Bounds on the spread of a 6b hole in disulfane

Disulfane, HSSH, is a chain H–S–S–H with dihedral angle τ (0° is cis), with its middle bond along z. It has S–H = 1.36 Å, S–S = 2.10 Å, ∠HSS = 98° and τ = 90°. Ĥ is the Coulomb Hamiltonian of 12 electrons (22 more are frozen) in 9 orbitals: 6b² 7a² 7b² 8a² 8b² 9a² of Hartree–Fock (RHF) in cc-pVDZ, and the 3 virtual combinations closest to the STO-3G space. Its rounded integrals define a finite-basis problem, not the continuum one. Energies are in eV, with totals counted from E(RHF) = −796.223 Eh. The Fock levels are 6b −24.11 (79% on S), 7a −16.04 (65% on S), 7b −14.85 (76% on S), 8a −12.86 (100% on S), 8b −10.46 (95% on S), 9a −10.39 (96% on S), 9b 6.01 (100% on S), 10a 10.56 and 10b 10.64 (51% on H). Percentages are uncertified weights of orbitals on sets of like atoms and, below, of vectors in excitations i → a of the RHF determinant (only the largest are listed).

ψ is the lowest of 1280 ¹A states (in C₂). An electron is suddenly removed from 6b. Bound the probability F(t) that the ion is left less than t above ψ, from k Lanczos steps on the normalized hole state. Their diagonal and off-diagonal elements a_k and b_k are fixed by its first 2k energy moments (ψ comes from an untimed, verified diagonalization). Bounds are rounded outwards. Widths are taken from the printed bounds; other table entries, intermediate steps and diagnostics use unrounded values.

The 6b spin orbital has occupation 0.9965, and its hole spreads over 3024 ²B states with mean a₁ = 24.225, against Koopmans' 24.11. The variance, b₁² = 3.101², is 14% 7a 7b → 10a, 12% 8a² → 9b and 10% 7a 8a → 9b. By Cantelli, F(20) ≤ 3.101²/(3.101² + 4.225²) ≈ 0.351 and F(32) ≥ 7.775²/(3.101² + 7.775²) ≈ 0.862.

With a₂ = 30.510 and b₂ = 9.333, the orthonormal polynomials at t = 26 are p₁ = 1.775/3.101 = 0.5724 and p₂ = (−4.510×0.5724 − 3.101)/9.333 = −0.6089. So a line at 26 can hold at most 1/(1 + 0.5724² + 0.6089²) ≈ 0.589. It does so when the Lanczos matrix is extended to 3×3 with the diagonal element 26 − 9.333×0.5724/(−0.6089) ≈ 34.8, which gives the rounded weights 0.3996 at 21.1, 0.5888 at 26 and 0.0115 at 42.4. By the Chebyshev–Markov–Stieltjes inequalities, its weight below t, without and with that line, encloses the true one: F(26) is in [0.399, 0.989]. No gap is needed.

The chain goes on with (a, b) = (42.4, 11.8), (46.3, 20.8), …, and 32 steps take 420 ms. The table bounds F(t), and its last row the most that any cell of a fine partition of the energy axis can hold:
t | k = 1 | k = 2 | k = 4 | k = 8 | k = 16 | k = 32
20 | [0, 0.351] | [0, 0.233] | [0, 0.157] | [0, 0.137] | [0, 0.097] | [0.006, 0.050]
22 | [0, 0.661] | [0, 0.619] | [0, 0.605] | [0.008, 0.558] | [0.062, 0.446] | [0.160, 0.333]
23 | [0, 0.866] | [0, 0.866] | [0.050, 0.764] | [0.079, 0.726] | [0.156, 0.624] | [0.228, 0.508]
24 | [0, 0.995] | [0.036, 0.959] | [0.179, 0.863] | [0.226, 0.827] | [0.264, 0.792] | [0.357, 0.711]
25 | [0.058, 1] | [0.205, 0.980] | [0.314, 0.936] | [0.370, 0.902] | [0.442, 0.867] | [0.547, 0.814]
26 | [0.246, 1] | [0.399, 0.989] | [0.437, 0.978] | [0.494, 0.954] | [0.603, 0.908] | [0.686, 0.868]
28 | [0.596, 1] | [0.654, 0.998] | [0.682, 0.995] | [0.720, 0.990] | [0.777, 0.970] | [0.829, 0.940]
32 | [0.862, 1] | [0.862, 1] | [0.922, 0.999] | [0.938, 0.997] | [0.959, 0.996] | [0.975, 0.995]
any one line | ≤ 1 | ≤ 0.94 | ≤ 0.72 | ≤ 0.65 | ≤ 0.54 | ≤ 0.38

Diagonalization (uncertified) finds the main lines 0.12 at 21.08 (33% 7b 8b → 9b), 0.093 at 22.40 (32% 7a 9a → 9b), 0.21 at 23.63 (20% 6b hole) and 0.14 at 25.10 (23% 7a 8a → 9b). The widest interval left, at t = 24, is 0.37 eV from the line at 23.63. At k = 32, the moments prove that no state of the ion holds half of the 6b hole, so the orbital picture fails for it.

For each hole, the same bounds on F at a window's two ends bound the weight in it:
hole | occupation | a₁ | b₁ | k | heaviest Ritz line | window | weight in it
6b | 0.997 | 24.22 | 3.10 | 32 | 0.287 at 23.05 | 21 to 25 | [0.315, 0.796]
7a | 0.988 | 16.39 | 3.46 | 32 | 0.885 at 15.53 | 14 to 18 | [0.918, 0.930]
7b | 0.991 | 15.10 | 3.83 | 32 | 0.911 at 14.09 | 12 to 16 | [0.913, 0.915]
8a | 0.989 | 13.13 | 3.85 | 32 | 0.944 at 12.33 | 10 to 14 | [0.943, 0.944]
8b | 0.998 | 10.52 | 3.86 | 32 | 0.948 at 9.68 | 8 to 12 | [0.948, 0.949]
9a | 0.997 | 10.46 | 3.88 | 32 | 0.948 at 9.63 | 8 to 12 | [0.948, 0.949]